A bulk donor with spin–orbit coupling along one axis, in a Zeeman field

In effective atomic units, H = ½p² + 0.2σ_yp_z − σ_z − 1/r, with Pauli matrices σ. Enclose E, the lowest level with L_z = m = 1 and even parity under z → −z combined with σ_z, in the 3D continuum.

Bounds are rounded outwards (lower ones down, upper ones up), and each ε up to which W ≥ 0 is proved is rounded down. Gaps and percentages come from the printed numbers.

Without the attraction, H₀ has the lowest band ½p² − √((0.2p_z)² + 1²). At its minimum the spin lies along the field, and the energy is E₀ = −1.

Absorbing the coupling into a matrix gauge field costs at most 0.04/2, so the diamagnetic inequality at m = 1 gives E ≥ −0.125 − 0.02 − 1 = −1.145. Giving 0.48p² to the attraction puts its lowest level in this sector, n = 2, at −0.125/0.96. Then the band of H₀ − 0.48p² starts at −1. Together, E ≥ −1.1303. From above, the trial function r e^(−λr) with nℓ, spin = 2p, ↑ has ⟨H⟩ = 0.5λ² − 0.5λ − 1, and λ = 0.5 gives E ≤ −1.125.

To prove E ≥ ε, show that H − ε has no negative eigenvalue. For a share t of the kinetic energy, write H − ε = [t(p² + λ²)/2 − 1/r] + W. The bracket is diagonal in the Sturmians, which are Coulomb functions with the common exponent λ and ⟨1/r⟩ = 1. Its entries are tλn − 1, with n = radial nodes + ℓ + 1, so only the first few are negative. If W ≥ 0, then W ≥ WP(PWP)⁻¹PW for any projector P (Aronszajn), and with P on a few Sturmians that leaves a finite matrix.

Now P takes all Sturmians with n ≤ N. The upper bound is Rayleigh–Ritz's in the same shells, with its own λ, and both are checked in interval arithmetic.
N | functions | λ | t | lower | upper | gap/binding | seconds, given λ
2 | 1 | 0.55 | 0.88 | −1.1348 | −1.12500 | 0.078 | 0.009
3 | 3 | 0.6 | 0.7 | −1.12636 | −1.125858 | 0.0040 | 0.009
4 | 6 | 0.65 | 0.59 | −1.126018 | −1.125932 | 6.8e-4 | 0.009
6 | 15 | 0.65 | 0.59 | −1.1259474 | −1.12594567 | 1.4e-5 | 0.009
8 | 28 | 0.8 | 0.39 | −1.125946021 | −1.125945956 | 5.2e-7 | 0.01
The binding energy obeys 0.125945956 ≤ E₀ − E ≤ 0.125946021, and relative gaps use its lower end. The earlier lower bounds fall short of the best upper one by 15% (diamagnetic inequality) and 3.5% (shared kinetic energy).

Perturbation theory from −1/8 adds −1 at first order, and −0.02 (ℓ = 2) at second order. Its total, −1.1450, is below the best lower bound by 15% of the binding energy.

Keeping only the lowest angular momenta, at N = 6 and the same λ, with t searched afresh:
max ℓ | its weight in ψ at N = 8 (uncertified) | lower | upper
1 | 0.99949 | −1.145 | −1.1249
2 | 4.5e-4 | −1.125957 | −1.1259366
3 | 5.7e-5 | −1.1259486 | −1.12594558
4 | 4.1e-8 | −1.1259474 | −1.12594567

At N = 6 and λ = 0.65, a small t leaves more Sturmians with tλn < 1, and a large t makes W ≥ 0 fail sooner:
t | 1/(tλ) | W ≥ 0 is proved up to ε = | lower
0.06 | 25.6 | −1.0127 | none found
0.1 | 15.4 | −1.0212 | none found
0.3 | 5.13 | −1.0634 | −1.1259552
0.59 | 2.61 | −1.1247 | −1.1259474
0.79 | 1.95 | −1.1669 | −1.1669

The best Ritz function's moments (uncertified), with the first trial's in brackets, are ⟨1/r⟩ ≈ 0.252 (0.250), ⟨r⟩ ≈ 4.96 (5.00), ⟨σ_yp_z⟩ ≈ −0.00961 (0) and ⟨σ_z⟩ ≈ 0.999 (1.00).

Other levels, bounded the same way:
sector | level | lower | upper | level − E ≥ | ≤
m = 0, even parity | 1 | −1.50457 | −1.50456 | −0.37863 | −0.37861
m = 0, odd parity | 1 | −1.12836 | −1.12835 | −0.00242 | −0.00240
m = 1, odd parity | 1 | −1.05654 | −1.05653 | 0.06940 | 0.06942

The sector's lowest level of H + gσ_z is concave in g, and its slope is the mean ⟨σ_z⟩. So the chords between lower bounds at ±g and E ≤ −1.125945956 enclose that mean.
g | lower at g | lower at −g | mean ≥ | ≤
0.3 | −0.826323349 | −1.425736378 | 0.99874 | 0.99931
0.03 | −1.095973763 | −1.155919820 | 0.999073 | 0.999129
0.003 | −1.122948724 | −1.128943334 | 0.999077 | 0.999126